Weighted cluster bounds for the t–J model on the breathing kagome lattice at n = 1/2

Spin-½ electrons move on an infinite two-dimensional lattice with sites A, B and C in each cell, and the operators c are projected so that no site is doubly occupied. Each cell's bonds, with the far end's cell offset in brackets, are of two types:
  α (up triangles): A–B, A–C, B–C, with t = −1, J = 0.4
  β (down triangles): B–A(1,0), C–A(0,1), B–C(1,−1), with t = −0.8, J = 0.26
Each site has four bonds.

  H = Σ_bonds [−t T_ij + J(S_i·S_j − (1/4) n_i n_j)],

with T_ij = Σ_σ (c†_iσ c_jσ + h.c.), n_i = n_i↑ + n_i↓ and S_i the spin at i. There are n = 1/2 electrons per site, or 3/2 per cell, and e is the ground-state energy per site. How well do clusters of 2 to 10 sites bound e from below?

Bounds are rounded outwards (lower ones down, upper ones up), and a tiny safety margin can shift even round values. Unless stated otherwise, gaps and percentages come from the printed numbers.

Single bonds. First write H as a sum of two-site operators h.
  α, 3 per cell: h = T_12 + 0.4 S_1·S_2 − 0.1 n_1 n_2. With N = 0 to 2 electrons the lowest levels are 0, −1 and −0.4.
  β, 3 per cell: h = 0.8 T_12 + 0.26 S_1·S_2 − 0.065 n_1 n_2. The levels are 0, −0.8 and −0.26.
The minima add, so e ≥ [3 × (−1) + 3 × (−0.8)]/3 = −1.8000.

Upper bounds come from trial states. Uncorrelated sites, filled at random, have energy −0.04125. A Fermi sea with one fixed spin direction on each site (a net spin of 0.25 per site) gives e ≤ −0.7798. Separate strips holding 8/9 of the bonds, in matrix-product states of bond dimension 50, give e ≤ −0.7353. A gap is the distance from a lower bound to −0.7798, relative to the energy −0.04125 + 0.7798 ≈ 0.7386 gained over the uncorrelated sites.

Anderson's clusters. Averaging a ground state over the lattice's symmetries keeps its energy and gives equivalent terms equal means. All sites are equivalent. So if a cluster operator h has the same total coefficient, for each type of term, as one cell of H − μ Σ n_i, then 3e − 1.5μ = ⟨h⟩, which is at least the lowest level λ of h over all sectors of particle number and Sᶻ. Each bound has its own best μ, and a cluster's means refer to a mixture of the lowest states of h with the right density. The table gives the lower bound on e when each total is shared equally, and when the shares are optimized. Sites are named by position, so B10 is site B of cell (1,0).
row | sites | shape | bonds | largest sector | equal weights | optimized | gap | seconds
(a) | A01 B01 C10 | path | 1α 1β | 6 | −1.3653 | −1.3623 | 79% | <0.1
(b) | A00 B00 C00 A01 | triangle, one dangling site | 3α 1β | 12 | −1.2289 | −1.0901 | 42% | <0.1
(c) | A01 B01 C01 C10 A11 | two triangles | 3α 3β | 30 | −0.9365 | −0.9001 | 16% | <0.1
(d) | A00 B00 C00 A01 B01 C01 | two triangles | 6α 1β | 90 | −1.1969 | −1.0561 | 37% | 0.1
(e) | A01 B01 C01 A10 C10 A11 | two triangles, one dangling site | 4α 3β | 90 | −1.0253 | −0.9001 | 16% | 0.2
(f) | A01 B01 C01 A10 B10 C10 A11 | three triangles | 6α 3β | 210 | −0.9297 | −0.8855 | 14% | 0.3
(g) | A00 B00 C00 A01 B01 C01 A10 C10 | two triangles, 6-ring | 7α 3β | 560 | −1.0764 | −1.0307 | 34% | 0.7
(h) | A01 B01 C01 A10 B10 C10 A11 B11 | three triangles, one dangling site | 7α 3β | 560 | −0.9711 | −0.8666 | 12% | 0.7
(i) | A00 B00 C00 A01 B01 C01 A10 B10 C10 | three triangles, 6-ring | 9α 3β | 1680 | −1.0411 | −1.0158 | 32% | 1
(j) | A01 B01 C01 A10 B10 C10 A11 B11 C11 | four triangles | 9α 3β | 1680 | −0.9248 | −0.8432 | 8.6% | 0.9
(k) | A01 B01 C01 A02 B02 C02 C10 A11 B11 C11 | four triangles, 6-ring | 9α 5β | 4200 | −0.9348 | −0.8734 | 13% | 8
(l) | A01 B01 C01 A02 B02 C10 A11 B11 C11 A12 | four triangles, 6-ring | 7α 7β | 4200 | −0.9519 | −0.8765 | 13% | 200
With equal weights (d), (e), (g), (h), (i), (k) and (l) each lose to some smaller cluster. Optimized, (c) with 5 sites beats every equal-weight row.

Number the sites as listed, from 1. Row (a) has bonds α 12, β 23. Its optimized weights, at μ = −0.66, round to
  h = 3 T_12 + 2.4 T_23 + 1.2 S_1·S_2 + 0.78 S_2·S_3 − 0.3 n_1 n_2 − 0.195 n_2 n_3 + 0.6 n_1 + 0.99 n_2 + 0.39 n_3.
With 0, 1, 2, … electrons the lowest levels are about 0.00, −3.097, −3.097, 0.46. The proved minimum gives e ≥ [−3.0967 − 0.66 × 1.5]/3 ≥ −1.3623.

Row (b) has bonds α 12 13 23, β 34. Its optimized weights, at μ = −0.19, round to
  h = 0.55 T_12 + 2.45(T_13 + T_23)/2 + 2.4 T_34 + 0.45 S_1·S_2 + 0.75(S_1·S_3 + S_2·S_3)/2 + 0.78 S_3·S_4 − 0.6 n_1 n_2 + 0.3(n_1 n_3 + n_2 n_3)/2 − 0.195 n_3 n_4 + 0.97(n_1 + n_2)/2 − 0.08 n_3 − 0.32 n_4.
The levels are about 0.00, −2.986, −2.988, −2.986, −0.85. The proved minimum gives e ≥ [−2.9884 − 0.19 × 1.5]/3 ≥ −1.0912. A separate certificate, not shown, has less rounded coefficients, and its own minimum over all particle numbers gives −1.0901.

Row (c) has bonds α 12 13 23, β 24 25 45. Its optimized weights, at μ = −1.28, round to
  h = 2.26(T_12 + T_23)/2 + 0.74 T_13 + 1.86(T_24 + T_25)/2 + 0.54 T_45 + 0.8(S_1·S_2 + S_2·S_3)/2 + 0.4 S_1·S_3 + 0.52(S_2·S_4 + S_2·S_5)/2 + 0.26 S_4·S_5 − 0.2(n_1 n_2 + n_2 n_3)/2 − 0.1 n_1 n_3 − 0.13(n_2 n_4 + n_2 n_5)/2 − 0.065 n_4 n_5 + 1.48(n_1 + n_3)/2 + 1.28 n_2 + 1.08(n_4 + n_5)/2.
The levels are about 0.00, −0.780, −0.780, −0.780, 0.22, 2.85. The proved minimum gives e ≥ [−0.7801 − 1.28 × 1.5]/3 ≥ −0.9001.

Row (j) has bonds α 12 13 23 45 46 56 78 79 89, β 26 27 67. In its certificate, at μ = −0.63, h is the sum over rows of the coefficient times the average of the operators.
operators | equal share | mean at equal shares (uncertified) | optimized coefficient, rounded
T_ij on α bonds, total 3:
  T_12, T_23, T_46, T_56, T_78, T_79 | 2/3 | −0.30 | 2.49
  T_13, T_45, T_89 | 1/3 | −0.76 | 0.51
S_i·S_j on α bonds, total 1.2:
  S_1·S_2, S_2·S_3, S_4·S_6, S_5·S_6, S_7·S_8, S_7·S_9 | 2/3 | 0.06 | 0.87
  S_1·S_3, S_4·S_5, S_8·S_9 | 1/3 | 0.02 | 0.33
n_i n_j on α bonds, total −0.3:
  n_1 n_2, n_2 n_3, n_4 n_6, n_5 n_6, n_7 n_8, n_7 n_9 | 2/3 | 0.25 | 0.2
  n_1 n_3, n_4 n_5, n_8 n_9 | 1/3 | 0.06 | −0.5
n_i, total 1.89:
  n_1, n_3, n_4, n_5, n_8, n_9 | 2/3 | 0.46 | 0.94
  n_2, n_6, n_7 | 1/3 | 0.59 | 0.95
The terms that leave no choice add 2.4(T_26 + T_27 + T_67)/3 + 0.78(S_2·S_6 + S_2·S_7 + S_6·S_7)/3 − 0.195(n_2 n_6 + n_2 n_7 + n_6 n_7)/3.
The levels are about 0.00, −0.79, −1.583, −1.583, −1.584, −1.585, −1.586, −1.21, −0.81, 0.92. The proved minimum gives e ≥ [−1.5856 − 0.63 × 1.5]/3 ≥ −0.8436. A separate certificate with less rounded coefficients gives −0.8432. Equal weights let ⟨T_12⟩ exceed ⟨T_13⟩ by 0.46, and the optimum brings both to about −0.46.

Reweighting (j) gains 0.0816, or 56% of its gap at equal weights. By the unrounded bounds of separate runs, reweighting only T_ij gives 85% of that gain, only n_i n_j gives 71%, only n_i gives 37% and only S_i·S_j gives 4%. Reweighting all but T_ij gives 73%, all but n_i n_j gives 97%, all but n_i gives 97% and all but S_i·S_j gives over 99%.

The gap 0.0634 of (j) splits among the terms of H by the difference of their uncertified means:
term | coefficient per site | mean in the bound | in the best trial state | part of the gap
T_ij on α bonds | 1 | −0.4576 | −0.4505 | 0.007
T_ij on β bonds | 0.8 | −0.4636 | −0.4118 | 0.041
S_i·S_j on α bonds | 0.4 | 0.0268 | 0.0498 | 0.009
n_i n_j on α bonds | −0.1 | 0.1945 | 0.1993 | −0.0005
S_i·S_j on β bonds | 0.26 | 0.0257 | 0.0519 | 0.007
n_i n_j on β bonds | −0.065 | 0.1947 | 0.2076 | −0.001

Result: −0.8432 ≤ e ≤ −0.7798, a gap of 8.6%. The lower bound comes from the separate certificate for row (j).